Density-matrix bounds for HAlBH as Al–B–H1 bends, (6e, 8o)

The model geometry is planar Cs, with these bond lengths in Å: Al–B 2.05; B–H1 1.21; Al–H2 1.60. Angles: H1–B–Al 141°, H2–Al–B 129°. Dihedral: H1–B–Al–H2 180°. From there the angle Al–B–H1 is set to θ = 90°, 105°, 120°, 135°, 150° and 165°, the two arms turning rigidly in the molecular plane. At each point H is the Coulomb Hamiltonian of 6 electrons in the 8 natural orbitals of a ¹A′ CASSCF/cc-pVDZ solution, with 7 inner orbitals (6 a′, 1 a″) kept full. This finite model is defined by its integrals in double precision, and its lower bounds say nothing about the continuum.

Orbitals at 135° (Cs labels; main atomic weights; outer means beyond the valence shells):
1 (a′): σ(B–H1); H1 1s 48%, B 2p 28%
2 (a′): σ(Al–B); B 2p 29%, B 2s 28%, Al 3p 21%
3 (a′): in-plane π(Al–B); Al 3p 36%, B 2p 36%
4 (a′): in-plane π*(Al–B); B 2p 52%, Al 3p 33%
5 (a″): π(Al–B); B 2p 68%, Al 3p 17%, non-valence 15%
6 (a′): σ*(B–H1); H1 1s 48%, B 2s 25%
7 (a′): σ*(Al–B); Al 3p 29%, B 2p 23%, Al 3s 22%, non-valence 11%
8 (a″): partly outer

E(θ) is H's lowest singlet eigenvalue, in millihartree (mEh) from −267.609 hartree. The correlation energy will mean its depth below the restricted Hartree–Fock solution of H that is reached from Φ, the closed-shell determinant of these orbitals with most weight in that state. How do the lower bounds hold up along this path, and do MP2 or coupled cluster fall below them?

Energy bounds are rounded outwards (lower ones down, upper ones up), and MP2, CCSD and CCSD(T) energies towards E. The bounds' gaps, and the percentages that follow, come from the printed numbers.

⟨H⟩ is linear in the one- and two-electron density matrices (the moments), so its minimum under conditions that every state obeys is a lower bound, here certified in interval arithmetic. The minimizing moments are called the optimum. With annihilators a, occupations n = a†a and their total N, ⟨B†B⟩ ≥ 0 for any linear combination B of monomials aa (D), a†a† (Q) or a†a (G). For aaa (T1) or a†aa (T2), the three-electron terms cancel in ⟨B†B + BB†⟩ ≥ 0. The moments are spin-invariant, and obey the sum rules ⟨X(N − 6)⟩ = ⟨XS_z⟩ = 0 for X = 1 or a†a.

Full CI gives the trial state Ψ (¹A′), which is numerically exact, so the gaps below are the lower bounds' own slack.
θ | natural occupations | weight of Φ | correlation energy | E ≤
90° | 1.98 1.94 1.76 0.22 0.05 0.02 0.02 0.01 | 0.84 | 97.4 | −66.526
105° | 1.98 1.94 1.77 0.21 0.05 0.02 0.02 0.02 | 0.85 | 94.1 | −80.241
120° | 1.98 1.94 1.78 0.20 0.05 0.02 0.02 0.02 | 0.86 | 91.3 | −88.053
135° | 1.98 1.94 1.79 0.19 0.04 0.02 0.02 0.02 | 0.86 | 89.1 | −90.934
150° | 1.98 1.94 1.80 0.19 0.04 0.02 0.02 0.01 | 0.86 | 87.8 | −89.679
165° | 1.98 1.94 1.79 0.20 0.04 0.02 0.02 0.01 | 0.86 | 87.7 | −85.092

Lower bounds, with each gap as a share of the correlation energy:
θ | DQ | DQG | DQG+T1 | DQG+T1+T2
90° | −337 (278%) | −80.61 (14%) | −75.17 (8.9%) | −67.126 (0.62%)
105° | −331 (266%) | −93.82 (14%) | −88.27 (8.5%) | −80.772 (0.56%)
120° | −326 (261%) | −101.44 (15%) | −95.76 (8.4%) | −88.541 (0.53%)
135° | −319 (256%) | −104.21 (15%) | −98.45 (8.4%) | −91.396 (0.52%)
150° | −311 (252%) | −102.85 (15%) | −97.07 (8.4%) | −90.125 (0.51%)
165° | −301 (246%) | −98.23 (15%) | −92.44 (8.4%) | −85.533 (0.50%)
mean seconds | 0.1 | 0.2 | 0.5 | 4.0

Next is the DQG optimum, uncertified. An eigenvalue is the least value of a condition's mean square over B with coefficients of norm 1 (– if above −10⁻⁵).
θ | DQG gap | largest difference from Ψ's occupations | T1 eigenvalue | T2 eigenvalue | gap closed by T1
90° | 14.084 | 0.027 | −0.011 | −0.022 | 39%
105° | 13.579 | 0.023 | −0.010 | −0.020 | 41%
120° | 13.387 | 0.023 | −0.0098 | −0.018 | 42%
135° | 13.276 | 0.023 | −0.0097 | −0.018 | 43%
150° | 13.171 | 0.026 | −0.0094 | −0.018 | 44%
165° | 13.138 | 0.026 | −0.0088 | −0.017 | 44%

At 90°, where the DQG gap is largest in mEh, Ψ has the leading weights |22200000⟩ 0.841, |22020000⟩ 0.103, |20202000⟩ 0.013 (digits are occupations of that point's natural orbitals, in order). The DQG optimum violates T2, for example on orbitals 2 [σ(Al–B)] and 3, 4 [mixed]. Take B₁ = a†₂↓a₄↑a₃↑ and B₂ = a†₄↓a₄↑a₃↑ (braces are anticommutators).
rounded mean of | Ψ | DQG
{B₁†, B₁} = (1−n₂↓)n₃↑n₄↑ + n₂↓(1−n₃↑)(1−n₄↑) = n₂↓ − n₂↓n₃↑ − n₂↓n₄↑ + n₃↑n₄↑ | 0.0067 | 0.0058
{B₂†, B₂} = n₃↑n₄↑(1−n₄↓) + (1−n₃↑)(1−n₄↑)n₄↓ | 0.0013 | 0.0017
{B₁†, B₂} = −[n₃↑n₄↑ − (1−n₃↑)(1−n₄↑)]a†₄↓a₂↓ = (1 − n₃↑ − n₄↑)a†₄↓a₂↓ | −0.0007 | −0.0076
In the last column the cross term's size exceeds the Cauchy–Schwarz limit √(0.0058×0.0017) = 0.0031. For B = B₁ + B₂, ⟨B†B + BB†⟩ = 0.0058 + 0.0017 − 2×0.0076 = −0.0077, against 0.0066 in Ψ. Alone, this 2×2 block gives E ≥ −80.46, closing 1.1% of the gap.

That optimum also violates T1, for example on orbitals 3, 4 [mixed], 5 [π(Al–B)] and 7 [π*(Al–B)]. Take B₁ = a₇↓a₇↑a₄↑, B₂ = a₅↓a₅↑a₄↑ and B₃ = a₄↑a₃↓a₃↑.
rounded mean of | Ψ | DQG
{B₁†, B₁} = n₄↑n₇↑n₇↓ + (1−n₄↑)(1−n₇↑)(1−n₇↓) = 1 − n₄↑ − n₇↑ − n₇↓ + n₄↑n₇↑ + n₄↑n₇↓ + n₇↑n₇↓ | 0.8751 | 0.8735
{B₂†, B₂} = n₄↑n₅↑n₅↓ + (1−n₄↑)(1−n₅↑)(1−n₅↓) | 0.8623 | 0.8570
{B₃†, B₃} = n₃↑n₃↓n₄↑ + (1−n₃↑)(1−n₃↓)(1−n₄↑) | 0.0068 | 0.0047
{B₁†, B₂} = [n₄↑ + (1−n₄↑)]a†₇↑a†₇↓a₅↓a₅↑ = a†₇↑a†₇↓a₅↓a₅↑ | 0.0038 | 0.0055
{B₁†, B₃} = [n₄↑ + (1−n₄↑)]a†₇↑a†₇↓a₃↓a₃↑ = a†₇↑a†₇↓a₃↓a₃↑ | −0.0492 | −0.0517
{B₂†, B₃} = [n₄↑ + (1−n₄↑)]a†₅↑a†₅↓a₃↓a₃↑ = a†₅↑a†₅↓a₃↓a₃↑ | −0.0455 | −0.0573
For B = B₁ + B₂ + 12B₃, the last column gives ⟨B†B + BB†⟩ = 0.8735 + 0.8570 + 144×0.0047 + 2×0.0055 − 24×0.0517 − 24×0.0573 = −0.1977, against 0.4514 in Ψ. Alone, this 3×3 block gives E ≥ −80.59, closing 0.1% of the gap.

At 135°, Ψ has the leading weights |22200000⟩ 0.861, |22020000⟩ 0.087, |20202000⟩ 0.012. The DQG optimum violates T2, for example on orbitals 1 [σ(B–H1)] and 3 [in-plane π(Al–B)]. For B = a†₁↓a₃↑a₁↑, {B†, B} = n₁↑(1−n₁↓)n₃↑ + (1−n₁↑)n₁↓(1−n₃↑) = n₁↓ − n₁↑n₁↓ + n₁↑n₃↑ − n₁↓n₃↑ has the mean 0.0014 in Ψ, but −0.0019 in that optimum. Alone, this inequality gives E ≥ −104.11, closing 0.8% of the gap.

That optimum also violates T1, for example on orbitals 1 [σ(B–H1)], 2 [σ(Al–B)], 5 [π(Al–B)] and 6 [σ*(B–H1)]. Take B₁ = a₆↑a₅↑a₂↑ and B₂ = a₆↑a₅↑a₁↑.
rounded mean of | Ψ | DQG
{B₁†, B₁} = n₂↑n₅↑n₆↑ + (1−n₂↑)(1−n₅↑)(1−n₆↑) = 1 − n₂↑ − n₅↑ − n₆↑ + n₂↑n₅↑ + n₂↑n₆↑ + n₅↑n₆↑ | 0.0096 | 0.0041
{B₂†, B₂} = n₁↑n₅↑n₆↑ + (1−n₁↑)(1−n₅↑)(1−n₆↑) | 0.0012 | −0.0003
{B₁†, B₂} = [n₅↑n₆↑ − (1−n₅↑)(1−n₆↑)]a†₂↑a₁↑ = −(1 − n₅↑ − n₆↑)a†₂↑a₁↑ | −0.0007 | −0.0022
The last column's −0.0003 for B₂ is already impossible, and the cross term makes it worse. For B = B₁ + 2B₂, ⟨B†B + BB†⟩ = 0.0041 − 4×0.0003 − 4×0.0022 = −0.0059, against 0.0116 in Ψ. Alone, this 2×2 block gives E ≥ −104.18, closing 0.2% of the gap.

At 165°, Ψ has the leading weights |22200000⟩ 0.860, |22020000⟩ 0.090, |20202000⟩ 0.013. The DQG optimum violates T2, for example on orbitals 1 [σ(B–H1)] and 3 [in-plane π(Al–B)]. For B = a†₁↓a₃↑a₁↑, {B†, B} = n₁↑(1−n₁↓)n₃↑ + (1−n₁↑)n₁↓(1−n₃↑) = n₁↓ − n₁↑n₁↓ + n₁↑n₃↑ − n₁↓n₃↑ has the mean 0.0014 in Ψ, but −0.0018 in that optimum. Alone, this inequality, the better of two tried, gives E ≥ −98.12, closing 0.8% of the gap.

MP2, CCSD (iterated from the CISD amplitudes) and CCSD(T) are floating-point values for the same H, on the restricted Hartree–Fock solution that Φ relaxes to.
θ | HOMO–LUMO gap (hartree) | MP2 | CCSD | CCSD(T)
90° | 0.33 | −32.1 | −64.61 | −65.85
105° | 0.33 | −47.0 | −78.58 | −79.65
120° | 0.33 | −56.0 | −86.58 | −87.52
135° | 0.33 | −59.8 | −89.60 | −90.46
150° | 0.32 | −59.2 | −88.46 | −89.24
165° | 0.31 | −54.5 | −83.97 | −84.70
All the values shown lie above the upper bounds, and so above E.

One point's lower bound and another's upper bound enclose E(165°) − E(135°), which the trial energies put at 5.842.
conditions | at least | at most | width over that
DQG | −98.23 − (−90.934) = −7.296 | −85.092 − (−104.21) = 19.118 | 452%
DQG+T1 | −92.44 − (−90.934) = −1.506 | −85.092 − (−98.45) = 13.358 | 254%
DQG+T1+T2 | −85.533 − (−90.934) = 5.401 | −85.092 − (−91.396) = 6.304 | 15%
DQG+T1+T2 proves that 135° is the lowest of these points in this orbital space, whereas DQG+T1 cannot rule out 120°, 150° or 165°.